Gap at charge neutrality of a Dirac cone in a rectangular superlattice with plane group p2gg

In the infinite plane, H = σ·p + U + mσz with p = −i∇ and

U = C₂
m = 0.3 − C₁
C₁ = cos x cos y
C₂ = sin x sin 2y

The coordinates are the phases of the reciprocal basis vectors b₁ and b₂, the second anticlockwise of the first, and energies are in units of ħ|b₁| times the cone's velocity. Reciprocal vectors G = (h, j) have integer entries, and |G|² = h² + 1.5j². Number the bands in order as …, −1, 1, …, continuing from the bare cones. Bound Δ = min E₁(k) − max E₋₁(k).

Bounds, including those on ‖W‖ and |k| below, are rounded outwards (lower ones down, upper ones up). Percentages and bounds on Δ come from the printed numbers.

Subdivision bounds the two entries of W = U + mσz: −0.96 ≤ 0.3 − C₁ + C₂ ≤ 1.56 and −1.56 ≤ −0.3 + C₁ + C₂ ≤ 0.96. So ‖W‖ ≤ 1.56.

H has no lowest level, so a truncated matrix A gives no bound by itself. In the window |E| < 0.69, and for |k| ≤ 0.791, an omitted wave keeps a margin d = |G| − 0.791 − 1.56 − 0.69. If every d is positive, the omitted block of H − E has an inverse between ±1/d, even while W is being switched on. So by the Schur complement, with N states kept, bands −1 and 1 lie between levels N/2 and N/2 + 1 of A − R and the same levels of A + R, where R = Σ W|p⟩⟨p|W/d over the omitted states. A bound counts only if it falls inside the window. Where a coarse search puts the edges:

states | least d | E₋₁ at Γ, in A | certified | E₁ at Γ, in A | certified
18 | (√4 − 0.791) − 2.25 ≈ −1.04 | −0.2457 | no bound | 0.2457 | no bound
42 | (√9 − 0.791) − 2.25 ≈ −0.04 | −0.2340 | no bound | 0.2340 | no bound
102 | (√22 − 0.791) − 2.25 ≈ 1.65 | −0.2343 | [−0.2375, −0.2310] | 0.2343 | [0.2310, 0.2375]
166 | (√33 − 0.791) − 2.25 ≈ 2.70 | −0.23381 | [−0.23387, −0.23375] | 0.23381 | [0.23375, 0.23387]

In A, E₋₁ is too low with 18, 42 or 102 states, and E₁ is too high with 18, 42 or 102 states. The lattice's symmetries, with the spin turned to match and time reversed for each reflection, leave 1/4 of the zone, a quadrilateral with corners Γ = (0, 0), X = (1/2, 0), Y = (0, 1/2) and S = (1/2, 1/2).

k | bare cones | E₋₁ | E₁
Γ | 0, 0 | [−0.234, −0.233] | [0.233, 0.234]
X | −0.50, 0.50 | [−0.496, −0.495] | [0.495, 0.496]
Y | −0.61, 0.61 | [−0.568, −0.567] | [0.567, 0.568]
S | −0.79, 0.79 | [−0.600, −0.598] | [0.598, 0.600]

A is affine in k. On a triangle, the top Ritz value of A + R in the centre's states up to band −1 is convex, and so greatest at a corner. Six triangles give E₋₁ ≤ −0.176:

corners | top Ritz value there
Γ, (0, 1/4), (1/4, 1/4) | −0.176, −0.336, −0.384
Γ, (1/4, 0), (1/4, 1/4) | −0.186, −0.298, −0.374
(0, 1/4), Y, (1/4, 1/4) | −0.346, −0.548, −0.376
(1/4, 0), X, (1/4, 1/4) | −0.308, −0.471, −0.362
(1/4, 1/4), Y, S | −0.396, −0.517, −0.553
(1/4, 1/4), X, S | −0.397, −0.416, −0.546

For E₁, add to A − R a large multiple of the projector on the centre's states up to band −1. By its rank, the least eigenvalue is still at most the level that bounds E₁. That is concave, and so least at a corner. Six triangles give E₁ ≥ 0.176:

corners | least eigenvalue there
Γ, (0, 1/4), (1/4, 1/4) | 0.176, 0.336, 0.384
Γ, (1/4, 0), (1/4, 1/4) | 0.186, 0.298, 0.374
(0, 1/4), Y, (1/4, 1/4) | 0.346, 0.548, 0.376
(1/4, 0), X, (1/4, 1/4) | 0.308, 0.471, 0.361
(1/4, 1/4), Y, S | 0.396, 0.516, 0.552
(1/4, 1/4), X, S | 0.397, 0.415, 0.545

Conversely, E₋₁ ≥ −0.23387 at Γ and E₁ ≤ 0.23387 there too, so Δ ≤ 0.46774. The slack is the distance to that, as a share of its size. Now bisect the worst cell repeatedly, each half keeping its parent's bound if that is better.

triangles | max E₋₁ ≤ | min E₁ ≥ | Δ ≥ | slack | time
6 + 6 | −0.176 | 0.176 | 0.352 | 25% | 0.6 s
24 + 24 | −0.23358 | 0.23357 | 0.46715 | 0.13% | 2.5 s

So 0.46715 ≤ Δ ≤ 0.46774. Discarding the cells whose bounds rule them out puts the maximum within 0.02 of Γ and the minimum within 0.02 of Γ, up to symmetry.